Casimir bounds for a Heisenberg magnet in a field on an infinite decorated chain of four sites per cell

Site i has spin sᵢ and spin vector Sᵢ (ħ = 1). H is the sum of h over all shifts of the site numbers by multiples of 4. Enclose the ground-state energy per cell, e₀, for
  h = 2S₁·S₂ + S₁·S₃ + S₁·S₄ + 2S₁·S₆ + S₂·S₃ + 2S₃·S₇ + 2S₄·S₆ − 10(S₁ᶻ + S₂ᶻ + S₃ᶻ + S₄ᶻ), with all spins 3/2

Bounds are rounded outwards (lower ones down, upper ones up). Percentages come from the rounded numbers as printed.

Giving each term its own lowest eigenvalue, e₀ ≥ −405/4. Larger blocks can do better, and the addition of angular momenta solves some of them. Translates of a term count as the same term.

Two groups of sites whose spins add up to p and q have, at total spin S, a scalar product of at least [S(S+1) − p(p+1) − q(q+1)]/2. When a block's field μ equals one of its allowed values of S, S(S+1)/2 − μS is least there. Allowing single bonds to take shares of the field, write h as the sum of the left sides in
  3(−S₄ᶻ) ≥ −9/2
  2[S₁·S₂ − (S₁ + S₂)ᶻ] ≥ 2[(2 − 2·(15/4))/2 − 1] = −15/2
  S₁·S₃ − 2(S₁ + S₃)ᶻ ≥ (6 − 2·(15/4))/2 − 4 = −19/4
  S₁·S₄ − 3(S₁ + S₄)ᶻ ≥ (12 − 2·(15/4))/2 − 9 = −27/4
  S₁·S₆ − (S₁ + S₆)ᶻ ≥ (2 − 2·(15/4))/2 − 1 = −15/4
  S₁·S₆ − 2(S₁ + S₆)ᶻ ≥ −19/4
  2[S₆·S₄ − 2(S₄ + S₆)ᶻ] ≥ 2[(6 − 2·(15/4))/2 − 4] = −19/2
  S₂·S₃ − (S₂ + S₃)ᶻ ≥ −15/4
  (1/2)[S₇·S₃ − (S₃ + S₇)ᶻ] ≥ (1/2)[(2 − 2·(15/4))/2 − 1] = −15/8
  (3/2)[S₇·S₃ − 2(S₃ + S₇)ᶻ] ≥ (3/2)[(6 − 2·(15/4))/2 − 4] = −57/8
The shared terms add up: −3 − 1·3 − 2·2 = −10 for S₄ᶻ; −2 − 1·2 − 1·3 − 1 − 1·2 = −10 for S₁ᶻ; −2 − 1 − 1·2 − 2·2 − 1 = −10 for S₂ᶻ; −1·2 − 1 − (1/2)·2 − (3/2)·4 = −10 for S₃ᶻ; 1 + 1 = 2 for S₁·S₆; 1/2 + 3/2 = 2 for S₃·S₇. So e₀ ≥ −217/4 = −54.25.

If the spins of two groups of sites add up to p ≥ q, the scalar product of their spin vectors is at least −q(p + 1). Allowing stars (a site with some of its neighbours), write h as the sum of the left sides in
  (2/3)[S₁·S₂ − (S₁ + S₂)ᶻ] ≥ (2/3)[(2 − 2·(15/4))/2 − 1] = −5/2
  (5/3)[S₁·S₆ − (S₁ + S₆)ᶻ] ≥ (5/3)[(2 − 2·(15/4))/2 − 1] = −25/4
  (4/3)[S₇·S₃ − 2(S₃ + S₇)ᶻ] ≥ (4/3)[(6 − 2·(15/4))/2 − 4] = −19/3
  (2/3)[S₁·(S₃ + S₄) − (7/2)(S₁ + S₃ + S₄)ᶻ] ≥ (2/3)[(63/4 − 15/4 − 12)/2 − 49/4] = −49/6
  (1/3)[S₁·(S₄ + S₆) − (5/2)(S₁ + S₄ + S₆)ᶻ] ≥ (1/3)[(35/4 − 15/4 − 12)/2 − 25/4] = −13/4
  (1/6)[S₆·(S₄ + S₅) − (5/2)(S₄ + S₅ + S₆)ᶻ] ≥ (1/6)[(35/4 − 15/4 − 12)/2 − 25/4] = −13/8
  (7/6)[S₆·(S₄ + S₅) − (7/2)(S₄ + S₅ + S₆)ᶻ] ≥ (7/6)[(63/4 − 15/4 − 12)/2 − 49/4] = −343/24
  (2/3)[S₆·(S₄ + S₇) − (7/2)(S₄ + S₆ + S₇)ᶻ] ≥ −49/6
  (1/3)S₇·(S₃ + S₅ + S₆ + S₁₁) ≥ −(1/3)·(3/2)·7 = −7/2
Here 2/3 + 1/6 + 7/6 = 2 for S₁·S₂; −2/3 − 5/3 − (2/3)·(7/2) − (1/3)·(5/2) − (1/6)·(5/2) − (7/6)·(7/2) = −10 for S₁ᶻ; −2/3 − 5/3 − (1/3)·(5/2) − (1/6)·(5/2) − (7/6)·(7/2) − (2/3)·(7/2) = −10 for S₂ᶻ; 5/3 + 1/3 = 2 for S₁·S₆; 4/3 + (1/3)·2 = 2 for S₃·S₇; −(4/3)·4 − (2/3)·(7/2) − (2/3)·(7/2) = −10 for S₃ᶻ; 2/3 + 1/3 = 1 for S₁·S₃, S₁·S₄, S₂·S₃; −(2/3)·(7/2) − (1/3)·(5/2) − (1/6)·(5/2) − (7/6)·(7/2) − (2/3)·(7/2) = −10 for S₄ᶻ; 1/6 + 7/6 + 2/3 = 2 for S₄·S₆. So e₀ ≥ −649/12 ≥ −54.0834.

Over all pairs of a group with total spin S, Σ Sᵢ·Sⱼ = [S(S+1) − Σ sᵢ(sᵢ+1)]/2. Allowing fully connected groups, write h as the sum of the left sides in
  3(−S₄ᶻ) ≥ −9/2
  S₁·S₆ − (S₁ + S₆)ᶻ ≥ −15/4
  2[S₇·S₃ − 2(S₃ + S₇)ᶻ] ≥ −19/2
  S₆·(S₄ + S₅) − (7/2)(S₄ + S₅ + S₆)ᶻ ≥ (63/4 − 15/4 − 12)/2 − 49/4 = −49/4
  (1/2)[S₁·S₂ + S₁·S₃ + S₂·S₃ − (3/2)(S₁ + S₂ + S₃)ᶻ] ≥ (1/2)[(15/4 − 3·(15/4))/2 − 9/4] = −3
  (1/2)[S₁·S₂ + S₁·S₃ + S₂·S₃ − (5/2)(S₁ + S₂ + S₃)ᶻ] ≥ (1/2)[(35/4 − 3·(15/4))/2 − 25/4] = −15/4
  S₁·S₄ + S₁·S₆ + S₄·S₆ − (7/2)(S₁ + S₄ + S₆)ᶻ ≥ (63/4 − 3·(15/4))/2 − 49/4 = −10
Here −3 − 1·(7/2) − 1·(7/2) = −10 for S₄ᶻ; 1 + 1 = 2 for S₁·S₆, S₄·S₆; −1 − 1·(7/2) − (1/2)·(3/2) − (1/2)·(5/2) − 1·(7/2) = −10 for S₁ᶻ, S₂ᶻ; −2·4 − (1/2)·(3/2) − (1/2)·(5/2) = −10 for S₃ᶻ; 1 + 1/2 + 1/2 = 2 for S₁·S₂; 1/2 + 1/2 = 1 for S₁·S₃, S₂·S₃. So e₀ ≥ −187/4 = −46.75. Allowing bipartite blocks (two groups with every bond between them) gains nothing.

For an upper bound, take the state, repeated every four sites, with
  S₄ + S₅ + S₇ (spin 9/2) and S₆ coupled to spin 4 up, with scalar product −17/4 and ⟨S₄ᶻ⟩ = ⟨S₅ᶻ⟩ = ⟨S₇ᶻ⟩ = 41/30, ⟨S₆ᶻ⟩ = −1/10
In a group of sites at its largest spin p, Sᵢ acts as sᵢ/p times the group's spin, and an inner bond gives sᵢsⱼ. The moments follow from a rule: if spins p and q are coupled to total spin S with Sᶻ = S, the first has the mean z component [S(S+1) + p(p+1) − q(q+1)]/(2S + 2). A bond between separate factors of the state gives ⟨Sᵢᶻ⟩⟨Sⱼᶻ⟩. This gives ⟨h⟩ = 2·(−17/12) + 9/4 + (41/30)·(41/30) + 2·(41/30)·(−1/10) − 17/12 + 2·(41/30)·(41/30) + 2·(−17/12) − 10·4 ≤ −39.5033.

Hence −46.75 ≤ e₀ ≤ −39.5033, a gap of 18% of the trial energy's depth below the spectrum's mean (at 0).